Weighted clusters for the mixed-field Ising antiferromagnet on the kagome lattice with bonds across the hexagons, J = (1, 0.5), g = 4, h = 1.5

Spins 1/2 with Pauli matrices X, Y, Z sit on the infinite kagome lattice with bonds across the hexagons. Its 2D cell has three sites (A1 to A3), and A2(0,1) is A2 shifted by (0,1) cells. Each cell's nine bonds form two symmetry classes:
class 1, J₁ = 1: A1–A2, A1–A2(0,1), A1–A3, A1–A3(−1,1), A2–A3, A2–A3(−1,0) (making a connected net)
class 2, J₂ = 0.5: A1–A1(1,0), A2–A2(1,−1), A3–A3(0,1) (diameters of the hexagons, making chains)
H = Σ J ZᵢZⱼ − h Σ Xᵢ − g Σ Zᵢ counts each bond once, with g = 4 and h = 1.5. Bound the ground-state energy per site, e.

Bounds are rounded outwards (lower ones down, upper ones up). Unless stated otherwise, gaps and percentages come from the printed numbers.

Let z₁, z₂ be the means of ⟨ZZ⟩ over each class, x that of ⟨X⟩ over the sites and m that of ⟨Z⟩ over the sites. Then e = 2z₁ + 0.5 z₂ − 1.5 x − 4m. A site's X term anticommutes with its half of its bonds plus its Z term, of norm 6.5. Their squares add, so e ≥ −√(1.5² + 6.5²) ≥ −6.6709.

Any state bounds e from above. These repeat a unit along the given cell vectors, perhaps with commuting or disjoint gates on top, so that interval arithmetic can evaluate them on the infinite lattice.
optimized unit | repeated by | e ≤
six unentangled spins | (1,0) (1,−2) | −2.7099
six spins with 18 commuting gates exp(−iθSᶻSᶻ), one a bond, in local axes | (1,0) (1,−2) | −2.7995
one 15-site cluster | (2,−3) (1,1) | −2.7839
one 12-site cluster joined by three 4-site gates | (2,−2) (1,1) | −2.8125

For Anderson's cluster bound, spread one cell's total couplings, 6 for z₁, 1.5 for z₂, −4.5 for x and −12 for m, over the matching terms in a cluster, to make an operator W. Averaged over its symmetry copies, ⟨W⟩ = 3e in the ground state, so e ≥ λ/3 for its lowest eigenvalue λ. The weights can be tuned, and other terms added with weights that cancel over equivalent places, since neither changes that average. These are five of 44 clusters tried with tuned weights, each the best trade-off of bound and simplicity in its size range, except II, picked as a weaker contrast:
I, a class-1 bond with three of its nine neighbours: A1, A2, A3, A1(1,0), A2(1,−1)
II, a square with two of its twelve neighbours: A1, A3, A3(0,1), A1(1,0), A2(1,0), A2(0,1)
III, A1 with its six neighbours: A1, A1(1,0), A1(−1,0), A2, A3, A2(0,1), A3(−1,1)
IV, a class-1 triangle with six of its twelve neighbours: A1, A2, A3, A2(1,0), A2(0,1), A1(1,0), A3(0,1), A1(1,−1), A3(−1,1)
V, a square with seven of its eleven neighbours: A1, A2, A3(−1,0), A1(−1,0), A1(0,−1), A2(−1,1), A3(−1,1), A3, A2(−1,0), A2(0,1), A3(−2,1)

The table has certified lower bounds on e, with the number of free weights in brackets. The gap is from a row's best bound to the best trial state's energy, relative to that energy's magnitude, 2.8125.
cluster | sites | bonds by class | equal weights | tuned weights | added pair terms | added three-site terms | gap | seconds
I | 5 | 3+2 | −3.4887 | −2.9298 (5) | −2.9286 (11) | −2.9285 (15) | 4.1% | 0.1
II | 6 | 6+3 | −3.0458 | none free | none free | none free | 8.3% | <0.1
III | 7 | 6+2 | −4.2530 | −2.8859 (5) | −2.8616 (15) | −2.8609 (23) | 1.7% | 0.5
IV | 9 | 12+3 | −3.2445 | −2.8724 (15) | −2.8554 (79) | not run | 1.5% | 3
V | 11 | 16+3 | −3.3675 | −2.8608 (19) | −2.8510 (126) | not run | 1.4% | 39
On V, tuned weights close 91% of the gap from −3.3675 and added pair terms 1.8%. The 5 sites of I beat the 6 of II by 0.1173.

Number the sites of III from 1 to 7. Each row's terms share its weight evenly.
for | terms | equal weight | mean in a ground state of that W | tuned weight
z₁ | 1–4, 1–5, 1–6, 1–7 | 4 | −0.921 | 4.91
z₁ | 4–5, 6–7 | 2 | 0.875 | 1.09
z₂ | 1–2, 1–3 | 1.5 | −0.949 | 1.5
x | 1 | −9/14 | 0.189 | −3.02
x | 2, 3 | −9/7 | 0.254 | −0.24
x | 4, 5, 6, 7 | −18/7 | 0.348 | −1.24
m | 1 | −12/7 | −0.981 | −5.82
m | 2, 3 | −24/7 | 0.967 | −1.16
m | 4, 5, 6, 7 | −48/7 | 0.937 | −5.02
Equal weights let m be −0.981 on site 1 but 0.967 on the equivalent site 2. Tuning gives these two terms the weights −5.8 and −0.58, and both means become 0.465 in a mixture of the tuned W's lowest states. With these rounded weights, interval Cholesky factorization proves W ≥ −8.6578, so e ≥ −2.8860. The table's −2.8859 comes from a separate certificate, with the weights tuned to seven decimals.

That optimum still tells apart operators that the lattice makes equivalent. Added terms equalize the sets (a) and (b) in turn, each the best of up to four tried, using three of the ten further free weights.
set | added terms | mean just before its turn | weight
(a) | Y₁Y₄, Y₁Y₅, Y₁Y₆, Y₁Y₇ | 0.148 | −0.54
(a) | Y₄Y₅, Y₆Y₇ | 0.315 | 0.54
(b) | X₂Z₅, X₂Z₆, X₃Z₄, X₃Z₇ | 0.287 | −0.23
(b) | Z₃X₄, Z₂X₅, Z₂X₆, Z₃X₇ | 0.368 | 0.23
(b) | X₄Z₇, X₅Z₆, Z₅X₆, Z₄X₇ | 0.338 | 0
The nine earlier weights are now 4.33, 1.67, 1.5, −2.95, −0.14, −1.41, −5.46, −1.33, −5.21. With this rounding, W ≥ −8.5879, so e ≥ −2.8627, a gain of 0.0233. With unrounded weights, the two steps bring 79% and 21% of the gain. The table's −2.8616 comes from a separate certificate, with all 15 free weights tuned to seven decimals.

The best lower bound is the table's entry for V with added pair terms, whose certificate isn't printed. So −2.8510 ≤ e ≤ −2.8125, which is 0.1026 to 0.1411 below the unentangled state's −2.7099. Diagonalizing 15 sites with periods (2,−3) (1,1) gives an uncertified −2.8262.
uncertified mean | optimum of cluster V | best trial state | difference × coefficient in e
z₁ | 0.1097 | 0.1668 | 0.1142
z₂ | 0.0798 | 0.2281 | 0.0742
x | 0.7608 | 0.7824 | −0.0324
m | 0.4922 | 0.5216 | −0.1176
The last column adds up to 0.0384, which differs from cluster V's gap of 0.0385 owing to rounding.

Retuning cluster V, without added terms, at other values of g gives these bounds, beside its uncertified means:
g | e ≥ | z₁ | z₂ | x | m
1 | −1.9777 | −0.25 | −0.45 | 0.76 | 0.12
2 | −2.1558 | −0.20 | −0.33 | 0.75 | 0.23
3 | −2.4468 | −0.10 | −0.17 | 0.74 | 0.35
5 | −3.4228 | 0.34 | 0.33 | 0.72 | 0.64
6 | −4.1303 | 0.57 | 0.57 | 0.62 | 0.77
8 | −5.8359 | 0.83 | 0.83 | 0.41 | 0.91
Used as a trial state at another g, the original ground state has energy e + (−m)(g − 4), which can't be below that row's bound. Since e ≤ −2.8125, g = 5 gives m ≤ (−3.4228 + 2.8125)/(−1) ≤ 0.611 and g = 3 gives m ≥ (−2.4468 + 2.8125)/1 ≥ 0.365.